Glauber dynamics of the Blume–Capel model on the martini lattice

Every site of the martini lattice, a honeycomb with every second site replaced by a triangle (each triangle site has 2 triangle bonds and 1 linking bond; each lone site has 3 linking bonds) has a spin +, 0 or −. A configuration's weight has a factor 4/3 per triangle bond that is ++ or −− (its inverse if +−) and 1/2 per linking bond that is ++ or −− (its inverse if +−). At rate 1 each site is redrawn given the rest. Bound the generator's least nonzero decay rate Δ, for all large periodic systems whose sides are multiples of 6 cells.

All bounds and ranges are rounded outwards (lower limits down, upper ones up). The percentage width comes from the printed bounds.

Dobrushin's bound. A one-site difference between two coupled copies heals at rate 1. It spreads to a neighbour no faster than its influence, the total variation by which it changes that neighbour's law. So Δ ≥ 1 − Σ influence. Throughout, outside neighbours are treated as independent, even if shared or adjacent, which only adds cases. A site's law, as one neighbour (the partner) changes, with one row for each value of its odds, up to symmetry:
other neighbours | odds +:0:− without the partner | odds if the partner is +, 0, − | influence (decimals rounded up)
triangle site, triangle bond:
triangle 0, linking 0 | 1:1:1 | 16:12:9, 1:1:1, 9:12:16 | 7/37
triangle 0, linking + | 1:2:4 | 4:6:9, 1:2:4, 9:24:64 | 343/1843
triangle +, linking − | 64:24:9 | 1024:288:81, 64:24:9, 4:2:1 | 228/1393
triangle +, linking 0 | 16:12:9 | 256:144:81, 16:12:9, 1:1:1 | 287/1443
triangle +, linking + | 4:6:9 | 64:72:81, 4:6:9, 1:2:4 | 43/217
triangle site, linking bond:
triangle +− | 1:1:1 | 1:2:4, 1:1:1, 4:2:1 | 3/7
triangle +0 | 16:12:9 | 4:6:9, 16:12:9, 64:24:9 | 828/1843
triangle ++ | 256:144:81 | 64:72:81, 256:144:81, 1024:288:81 | 0.4402
lone site, linking bond:
linking +− | 1:1:1 | 1:2:4, 1:1:1, 4:2:1 | 3/7
linking +0 | 1:2:4 | 1:4:16, 1:2:4, 1:1:1 | 3/7
linking ++ | 1:4:16 | 1:8:64, 1:4:16, 1:2:4 | 156/511
With the largest influences rounded up, weighting triangle and lone sites 19:26 multiplies each term by the neighbour's weight over the site's, and 1 − max(2·0.1989 + (26/19)·3/7, (57/26)·0.4493) gives Δ ≥ 0.0149.

Pairs. Minus the generator is a sum H of projectors hₓ = 1 − (conditional average over site x), which commute unless adjacent, so H² ≥ H + Σ{h,h′} over bonds. Also {h,h′} ≥ −c(th + h′/t) for any t > 0, with c the two sites' maximal correlation given the rest. The largest distinct values:
bond | their odds without each other | joint weights | c²
triangle | 4:6:9, 1:1:1 | [[64,48,36], [72,72,72], [81,108,144]] | 0.0331
triangle | 16:12:9, 1:1:1 | [[256,192,144], [144,144,144], [81,108,144]] | 0.0344
triangle | 16:12:9, 9:12:16 | [[256,256,256], [144,192,256], [81,144,256]] | 0.0333
triangle | 1:1:1, 1:1:1 | [[16,12,9], [12,12,12], [9,12,16]] | 49/1369
linking | 256:144:81, 1:1:1 | [[256,512,1024], [288,288,288], [324,162,81]] | 0.161
linking | 16:12:9, 1:1:1 | [[16,32,64], [24,24,24], [36,18,9]] | 0.178
linking | 16:12:9, 4:2:1 | [[64,64,64], [96,48,24], [144,36,9]] | 0.153
linking | 1:1:1, 1:1:1 | [[1,2,4], [2,2,2], [4,2,1]] | 9/49
So c ≤ 7/37 on triangle bonds and 3/7 on linking bonds. Then weighting triangle and lone sites 20:27 multiplies each term by the neighbour's weight over the site's, and 1 − max(2·7/37 + (27/20)·3/7, (20/9)·3/7) gives Δ ≥ 0.0430.

The coefficient of h may depend on the other sites, which h leaves alone. An exact check shows {h,h′} + ah + a′h′ ≥ 0 with these a, listed by the site's odds without its partner, for partner +, 0, −:
triangle site, triangle bond: 4:6:9 → 0.195, 0.148, 0.183; 16:12:9 → 0.182, 0.19, 0.179; 64:24:9 → 0.122, 0.165, 0.117; 9:24:64 → 0.117, 0.165, 0.122; 9:12:16 → 0.179, 0.19, 0.182; 9:6:4 → 0.183, 0.148, 0.195; 1:2:4 → 0.158, 0.15, 0.157; 4:2:1 → 0.157, 0.15, 0.158; 1:1:1 → 0.195, 0.179, 0.195
lone site, linking bond: 1:4:16 → 0.29, 0.217, 0.147; 1:2:4 → 0.326, 0.254, 0.29; 1:1:1 → 0.361, 0.29, 0.361; 4:2:1 → 0.29, 0.254, 0.326; 16:4:1 → 0.147, 0.217, 0.29
triangle site, linking bond: 256:144:81 → 0.478, 0.505, 0.626; 16:12:9 → 0.564, 0.483, 0.547; 1:1:1 → 0.569, 0.512, 0.569; 9:12:16 → 0.547, 0.483, 0.564; 81:144:256 → 0.626, 0.505, 0.478
Over its bonds, a site's a add up, for example, to 0.148 + 0.158 + 0.564 = 0.87 amid triangle +0, linking + (triangle); 0.183 + 0.117 + 0.569 = 0.869 amid triangle +−, linking + (triangle); 0.179 + 0.179 + 0.512 = 0.87 amid triangle +−, linking 0 (triangle); 0.117 + 0.183 + 0.569 = 0.869 amid triangle +−, linking − (triangle); 0.148 + 0.158 + 0.564 = 0.87 amid triangle 0−, linking − (triangle); 0.147 + 2·0.361 = 0.869 amid linking ++− (lone); 0.29 + 0.29 + 0.29 = 0.87 amid linking +0− (lone). The largest possible sum is 0.87, so Δ ≥ 0.13.

Clusters. A semidefinite program shares the products in H² among the bonds and the connected sets of k sites, so that each set's Σb{h,h′} + Σah is ≥ 0 for every boundary. Then Δ ≥ 1 − Σa, summed over the sets that contain a site.
k | shapes | boundary cases | Δ ≥ (each a constant) | Δ ≥ (each a depends on the neighbours) | unknowns in the latter | seconds
2 | 2 | 70 | 0.0447 | 0.132 | 57 | 0.1
3 | 3 | 260 | 0.105 | 0.163 | 183 | 5
Without the positive products of non-neighbours, k = 3 gives 0.151.

Upper bound. Δ ≤ ⟨H²⟩/⟨H⟩ for any test function. Take Σεₓuₓ, with u = 1, 0, −1 on +, 0, − and ε changing sign across linking bonds only, of size 2:3 on triangle and lone sites. With dₓ = hₓuₓ, the ratio is 1 + 2Σ_bonds Re(ε*ε′)⟨dd′⟩/Σ_sites |ε|²⟨d²⟩. Each average lies between its extremes over all boundary conditions of a surrounding patch:
patch | ⟨d²⟩ triangle | ⟨d²⟩ lone | ⟨dd′⟩ triangle | ⟨dd′⟩ linking | Δ ≤
6 sites (0.03 s) | 0.476 to 0.567 | 0.379 to 0.446 | −0.0879 to −0.0686 | 0.149 to 0.183 | 0.352
10 sites (0.06 s) | 0.508 to 0.543 | 0.406 to 0.431 | −0.0849 to −0.0775 | 0.158 to 0.177 | 0.274
12 sites (0.3 s) | 0.512 to 0.539 | 0.409 to 0.431 | −0.0848 to −0.0782 | 0.163 to 0.176 | 0.252
Per cell, the last is 1 + (−24·0.0782 − 36·0.163)/(12·0.539 + 9·0.431). So 0.163 ≤ Δ ≤ 0.252, a width of 35% of the upper bound.